Concavity in a coupling for Rydberg atoms with blockade on a star with three arms

The bonds ⟨ij⟩ are 1–2, 1–3, 1–4. Each atom is 0 or 1 (excited, at energy δ), and bonded atoms are never both excited. Each allowed flip has amplitude −g. Bound the lowest eigenvalue E(δ) over the whole range given, and at its midpoint the ground-state mean O of dH/dδ, which is the number of excited sites.
  (a) g = 2; −3 ≤ δ ≤ 1
  (b) g = 2; −5 ≤ δ ≤ −1
  (c) g = 3; −2 ≤ δ ≤ 4
  (d) g = 1; −4 ≤ δ ≤ 0

Bounds are rounded outwards (lower ones down, upper ones up). Percentages come from the rounded numbers as printed.

(a) No off-diagonal element is positive, so by Perron–Frobenius some ground state is nonnegative and has every symmetry. Up to the site permutations (2 3 4) and (2 3), the amplitudes (with their weights) are ψ₁ on 0000 (1), ψ₂ on 1000 (1), ψ₃ on 0100 (3), ψ₄ on 0110 (3), ψ₅ on 0111 (1). The weight w counts the configurations that share an amplitude. H is symmetric for the squared norm Σ wψ², and ⟨H⟩ = Σ wψ(Hψ)/Σ wψ². On the amplitudes, H acts as
  (Hψ)₁ = −2ψ₂ − 6ψ₃
  (Hψ)₂ = −2ψ₁ + δψ₂
  (Hψ)₃ = −2ψ₁ + δψ₃ − 4ψ₄
  (Hψ)₄ = −4ψ₃ + 2δψ₄ − 2ψ₅
  (Hψ)₅ = −6ψ₄ + 3δψ₅

For any positive ψ, the lowest level is a weighted average of the entry-by-entry ratios Hψ/ψ, as the overlap of ψ with that nonnegative ground state shows. So the least ratio is a lower bound (Barta). Barta's bound at the two ends:
  at δ = −3, ψ = (8, 2, 15, 29, 57) gives Hψ = (−94, −22, −177, −348, −687) and E ≥ −229/19 ≥ −12.06
  at δ = 1, ψ = (52, 18, 36, 27, 21) gives Hψ = (−252, −86, −176, −132, −99) and E ≥ −44/9 ≥ −4.89
A minimum of linear functions is concave, so in between E lies above the chord through these bounds: E ≥ −6.6825 + 1.7925δ.

The trial state (7, 2, 8, 10, 13) gives
  E ≤ [−364 − 28 − 1296 − 1740 − 780 + (4 + 192 + 600 + 507)δ]/(49 + 4 + 192 + 300 + 169) = (−4208 + 1303δ)/714,
so −8.475 ≤ E(−1) ≤ −7.71. The midpoint's ground state is a trial state at both ends, so E(midpoint ± s) ≤ E(midpoint) ± sO. Thus (−4.89 + 7.71)/2 ≤ O ≤ (−7.71 + 12.06)/2, or 1.410 ≤ O ≤ 2.175. Numerically (uncertified) E(−1) ≈ −7.720 and O ≈ 1.827, so the range is 42% of |O|.

(b) Now
  (Hψ)₁ = −2ψ₂ − 6ψ₃
  (Hψ)₂ = −2ψ₁ + δψ₂
  (Hψ)₃ = −2ψ₁ + δψ₃ − 4ψ₄
  (Hψ)₄ = −4ψ₃ + 2δψ₄ − 2ψ₅
  (Hψ)₅ = −6ψ₄ + 3δψ₅

Barta's bound at the two ends:
  at δ = −5, ψ = (2, 1, 4, 11, 31) gives Hψ = (−26, −9, −68, −188, −531) and E ≥ −531/31 ≥ −17.13
  at δ = −1, ψ = (31, 10, 36, 45, 57) gives Hψ = (−236, −72, −278, −348, −441) and E ≥ −147/19 ≥ −7.74
The chord gives E ≥ −5.3925 + 2.3475δ.

The trial state (1, 0, 2, 4, 8) gives
  E ≤ [−12 − 108 − 288 − 192 + (12 + 96 + 192)δ]/(1 + 12 + 48 + 64) = (−600 + 300δ)/125,
so −12.435 ≤ E(−3) ≤ −12. The ends then give (−7.74 + 12)/2 ≤ O ≤ (−12 + 17.13)/2, or 2.130 ≤ O ≤ 2.565. Numerically E(−3) ≈ −12.004 and O ≈ 2.396, so the range is 18% of |O|.

(c) Now
  (Hψ)₁ = −3ψ₂ − 9ψ₃
  (Hψ)₂ = −3ψ₁ + δψ₂
  (Hψ)₃ = −3ψ₁ + δψ₃ − 6ψ₄
  (Hψ)₄ = −6ψ₃ + 2δψ₄ − 3ψ₅
  (Hψ)₅ = −9ψ₄ + 3δψ₅

Barta's bound at the two ends:
  at δ = −2, ψ = (21, 6, 27, 37, 51) gives Hψ = (−261, −75, −339, −463, −639) and E ≥ −113/9 ≥ −12.56
  at δ = 4, ψ = (56, 18, 27, 14, 8) gives Hψ = (−297, −96, −144, −74, −30) and E ≥ −16/3 ≥ −5.34
The chord gives E ≥ −10.154 + 1.203δ, with its left end kept and its slope rounded down.

The trial state (8, 3, 6, 5, 4) gives
  E ≤ [−504 − 72 − 972 − 720 − 180 + (9 + 108 + 150 + 48)δ]/(64 + 9 + 108 + 75 + 16) = (−2448 + 315δ)/272,
so −8.951 ≤ E(1) ≤ −7.84. The ends then give (−5.34 + 7.84)/3 ≤ O ≤ (−7.84 + 12.56)/3, or 0.833 ≤ O ≤ 1.574. Numerically E(1) ≈ −7.847 and O ≈ 1.159, so the range is 64% of |O|.

(d) Now
  (Hψ)₁ = −ψ₂ − 3ψ₃
  (Hψ)₂ = −ψ₁ + δψ₂
  (Hψ)₃ = −ψ₁ + δψ₃ − 2ψ₄
  (Hψ)₄ = −2ψ₃ + 2δψ₄ − ψ₅
  (Hψ)₅ = −3ψ₄ + 3δψ₅

Barta's bound at the two ends:
  at δ = −4, ψ = (1, 1, 3, 12, 50) gives Hψ = (−10, −5, −37, −152, −636) and E ≥ −12.72
  at δ = 0, ψ = (42, 14, 38, 37, 37) gives Hψ = (−128, −42, −116, −113, −111) and E ≥ −113/37 ≥ −3.06
The chord gives E ≥ −3.06 + 2.415δ.

The trial state (1, 0, 2, 5, 12) gives
  E ≤ [−6 − 66 − 240 − 180 + (12 + 150 + 432)δ]/(1 + 12 + 75 + 144) = (−492 + 594δ)/232,
so −7.890 ≤ E(−2) ≤ −7.24. The ends then give (−3.06 + 7.24)/2 ≤ O ≤ (−7.24 + 12.72)/2, or 2.090 ≤ O ≤ 2.740. Numerically E(−2) ≈ −7.243 and O ≈ 2.559, so the range is 25% of |O|.